Proving the ground-state spin of a linear bridge between formally t₂g⁴ and t₂g⁵ ions as the hopping varies

The cluster has eight orbitals and 13 electrons, with model parameters in eV:
- ion A: orbitals xz, yz and xy at ε = −10.4, with xy raised by 0.3; U = 5, J = 0.8
- ligand L: orbitals x and y at ε = −6; U = 3, J = 0.6
- ion B: orbitals xz, yz and xy at ε = −13, with xy raised by 0.3; U = 5, J = 0.8
Each atom has Σ εᵢnᵢ + U Σ nᵢ↑nᵢ↓, plus Kanamori's (U − 5J/2)nᵢnⱼ − 2J Sᵢ·Sⱼ + J(c†ᵢ↑c†ᵢ↓cⱼ↓cⱼ↑ + h.c.) for each pair of its orbitals. The hopping −t Σσ (c†ᵢσ cⱼσ + h.c.) has t = 0.7 for A(xz)–L(x), A(yz)–L(y), B(xz)–L(x) and B(yz)–L(y).

Let H(λ) be this Hamiltonian with every hopping multiplied by λ. E(S) is the finite model's lowest energy with 13 electrons and total spin S. Which spin is lowest at each point of 1.6 ≤ λ ≤ 2.4?

Lower bounds are rounded down, intervals where the spin is proved are rounded inwards, and those that contain a crossing outwards. Percentages come from the printed intervals.

Values on a grid prove nothing in between, but each E is a minimum of functions linear in λ, and so is concave. It therefore lies above the chord through any two lower bounds, between their points, and below the straight line ⟨H(λ)⟩ of any one trial state, whose slope is that state's hopping energy per unit λ. The lower bounds below come from verified Cholesky factorizations (the numbers of multiplets are 168 for S = 1/2 and 56 for S = 3/2; 0.07 s in all), and the lines from the lowest state at each point, rounded upwards.

λ | E(1/2) ≥ | line above E(1/2) | E(3/2) ≥ | line above E(3/2)
1.6 | −64.7434 | −63.436 − 0.817λ | −64.8243 | −63.2652 − 0.9743λ
2 | −65.2522 | −62.3641 − 1.444λ | −65.2644 | −62.8288 − 1.2177λ
2.05 | −65.3253 | −62.2921 − 1.4795λ | −65.3260 | −62.7751 − 1.2443λ
2.4 | −65.8858 | −61.7564 − 1.7205λ | −65.7908 | −62.4198 − 1.4045λ

The lines above E(3/2) from λ = 1.6 and 2 meet at λ ≈ 1.79293, at a height of −65.0121. The rival chord, under E(1/2), is at −64.9888 there and clears both ends too, so S = 3/2 on that whole interval. The points were chosen one at a time, each near the middle of a long stretch that was still open. Using every interval's chords and the lines from its two ends, they decide this much:

point added | proved | share of the range left open
1.6 and 2.4 | S = 3/2 on (1.6, 1.777); S = 1/2 on (2.215, 2.4) | 55%
2 | S = 3/2 on (1.6, 2.032); S = 1/2 on (2.097, 2.4) | 8.1%
2.05 | S = 3/2 on (1.6, 2.0517); S = 1/2 on (2.0562, 2.4) | 0.56%

The quartet and the doublet cross somewhere in 2.0517 ≤ λ ≤ 2.0562. At λ = 2.05 their lines' slopes are −1.2443 and −1.4795, so raising λ favours the doublet.